Ground-state bootstrap of a circuit of six Josephson junctions on three islands

Superconducting islands 1, 2 and 3 and the ground, 0, are joined by the junctions 1–0, 1–2 (area 0.5, flux phase π/2), 1–3 (flux phase π), 2–0, 2–3 (flux phase π) and 3–0 (two pairs at a time). A junction of the default area, 1, has capacitance C and Josephson energy 0.5, in units of e²/2C. H = 4nᵀc⁻¹n + V, where c is the capacitance matrix in units of C, nⱼ = −i ∂/∂φⱼ counts Cooper pairs, with no cut-off, and
  V = −0.5 cos φ₁ − 0.5 cos φ₂ + 0.5 cos(φ₁ − φ₃) + 0.25 sin(φ₁ − φ₂) + 0.5 cos(φ₂ − φ₃) − 0.5 cos 2φ₃.
Bound the ground energy E₀ on both sides.

Bounds are rounded outwards (lower ones down, upper ones up). Gaps and growth factors come from the printed numbers.

Here c = [2.5, −0.5, −1; −0.5, 2.5, −1; −1, −1, 3], so the charging energy is (13n₁² + 10n₁n₂ + 12n₁n₃ + 13n₂² + 12n₂n₃ + 12n₃²)/6. The ground state is invariant under (φ₁, φ₂, φ₃) → (−φ₂, −φ₁, −φ₃). For an angle θ, write i[H, θ] = 2κm with [θ, m] = i, and V′ = i[m, V]. The stationarity of m sin tθ is the recursion 2κt⟨m cos tθ m⟩ = ⟨V′ sin tθ⟩ − ½κt³⟨cos tθ⟩. For instance, at t = 1:
  θ = φ₁: κ = 13/6, m = (13n₁ + 5n₂ + 6n₃)/13, V′ = (13 sin φ₁ + 5 sin φ₂ − 7 sin(φ₁ − φ₃) + 4 cos(φ₁ − φ₂) + sin(φ₂ − φ₃) + 12 sin 2φ₃)/26
    ⟨m cos θ m⟩ = (39 − 169⟨cos φ₁⟩ + 12⟨sin φ₂⟩ − 21⟨cos φ₃⟩ − 39⟨cos 2φ₁⟩ − 15⟨cos(φ₁ + φ₂)⟩ + 15⟨cos(φ₁ − φ₂)⟩ + 21⟨cos(2φ₁ − φ₃)⟩ + 12⟨sin(2φ₁ − φ₂)⟩ − 3⟨cos(φ₁ + φ₂ − φ₃)⟩ − 36⟨cos(φ₁ + 2φ₃)⟩ + 36⟨cos(φ₁ − 2φ₃)⟩ + 3⟨cos(φ₁ − φ₂ + φ₃)⟩)/676
  θ = φ₁ − φ₃: κ = 13/6, m = (7n₁ − n₂ − 6n₃)/13, V′ = (7 sin φ₁ − sin φ₂ − 13 sin(φ₁ − φ₃) + 4 cos(φ₁ − φ₂) − 5 sin(φ₂ − φ₃) − 12 sin 2φ₃)/26
    ⟨m cos θ m⟩ = (−39 + 21⟨cos φ₃⟩ + 36⟨cos(φ₁ + φ₃)⟩ − 169⟨cos(φ₁ − φ₃)⟩ − 15⟨cos(φ₁ − φ₂)⟩ + 12⟨sin(φ₂ − φ₃)⟩ − 21⟨cos(2φ₁ − φ₃)⟩ + 3⟨cos(φ₁ + φ₂ − φ₃)⟩ − 3⟨cos(φ₁ − φ₂ − φ₃)⟩ + 39⟨cos(2φ₁ − 2φ₃)⟩ + 12⟨sin(2φ₁ − φ₂ − φ₃)⟩ + 15⟨cos(φ₁ + φ₂ − 2φ₃)⟩ − 36⟨cos(φ₁ − 3φ₃)⟩)/676

For a real periodic F, H is the local energy ε = (H exp F)/exp F plus a positive form in the operators ∂ⱼ − ∂ⱼF. Take
  F = 0.19 cos φ₁ + 0.19 cos φ₂ − 0.19 cos(φ₁ − φ₃) − 0.08 sin(φ₁ − φ₂) − 0.19 cos(φ₂ − φ₃) + 0.07 cos 2φ₃
  ∂₁F = −0.19 sin φ₁ + 0.19 sin(φ₁ − φ₃) − 0.08 cos(φ₁ − φ₂)
  ∂₂F = −0.19 sin φ₂ + 0.08 cos(φ₁ − φ₂) + 0.19 sin(φ₂ − φ₃)
  ∂₃F = −0.19 sin(φ₁ − φ₃) − 0.19 sin(φ₂ − φ₃) − 0.14 sin 2φ₃
  ε = (−22148 − 10600 cos φ₁ + 2432 sin φ₁ − 10600 cos φ₂ − 2432 sin φ₂ + 10108 cos φ₃ + 4693 cos 2φ₁ + 3610 cos(φ₁ + φ₂) + 3192 cos(φ₁ + φ₃) + 10600 cos(φ₁ − φ₃) − 2432 sin(φ₁ − φ₃) − 7220 cos(φ₁ − φ₂) + 4400 sin(φ₁ − φ₂) + 4693 cos 2φ₂ + 3192 cos(φ₂ + φ₃) + 10600 cos(φ₂ − φ₃) + 2432 sin(φ₂ − φ₃) + 7200 cos 2φ₃ − 5054 cos(2φ₁ − φ₃) − 2432 sin(2φ₁ − φ₂) + 1444 cos(φ₁ + φ₂ − φ₃) + 3192 cos(φ₁ + 2φ₃) − 3192 cos(φ₁ − 2φ₃) − 722 cos(φ₁ − φ₂ + φ₃) − 722 cos(φ₁ − φ₂ − φ₃) − 2432 sin(φ₁ − 2φ₂) − 5054 cos(2φ₂ − φ₃) + 3192 cos(φ₂ + 2φ₃) − 3192 cos(φ₂ − 2φ₃) + 4693 cos(2φ₁ − 2φ₃) + 2432 sin(2φ₁ − φ₂ − φ₃) − 1024 cos(2φ₁ − 2φ₂) + 3610 cos(φ₁ + φ₂ − 2φ₃) − 3192 cos(φ₁ − 3φ₃) + 2432 sin(φ₁ − 2φ₂ + φ₃) + 4693 cos(2φ₂ − 2φ₃) − 3192 cos(φ₂ − 3φ₃) + 2352 cos 4φ₃)/120000
A sum of squares proves ε ≥ −0.65, so E₀ ≥ −0.65.

At level L, an operator O combines products of up to L of V's exponentials, and of up to L − 1 with one nⱼ. Every state has ⟨O†O⟩ ≥ 0, and the ground state is stationary and has ⟨O†[H, O]⟩ ≥ 0 too. The least and greatest ⟨H⟩ that they allow bound E₀, by exactly checked semidefinite duals. The gap is from the lower bound to the best trial energy, relative to the energy gained from V, −E₀ ≈ 0.273.

L | operators | lower, from ⟨O†O⟩ alone | lower | upper | gap | seconds
1 | 16 | −0.611 | −0.368 | none | 0.35 | 0.2
2 | 108 | −0.2783 | −0.27358 | 1.531 | 0.0013 | 78

Trial states give E₀ ≤ −0.146 (a product state) and E₀ ≤ −0.27323 (all |nⱼ| ≤ 9). The bootstrap's upper bound can't pass about 0.19, the ground energy with n shifted by (0.5, 0.5, 0.5), whose commutators are the same. With constraints left out at level 2:

restriction | lower | distance from the best trial energy grows by
no exponential multiplies an nⱼ | −0.2798 | ×19
no product of two exponentials | −0.297 | ×68
no new operator uses φ₁ − φ₃ or φ₂ − φ₃ | −0.293 | ×56

The constraints bound other means too. The last two columns are uncertified.

mean of | certified at level 2, with ⟨H⟩ ≤ the trial energy | an optimum of ⟨O†O⟩ ≥ 0 at level 1 | product state
cos φ₁ | [0.253, 0.265] | 0.44 | 0.25
sin(φ₁ − φ₂) | [−0.1037, −0.0948] | −0.13 | −0.014

Second-order perturbation theory gives −0.2581, which is provably too high.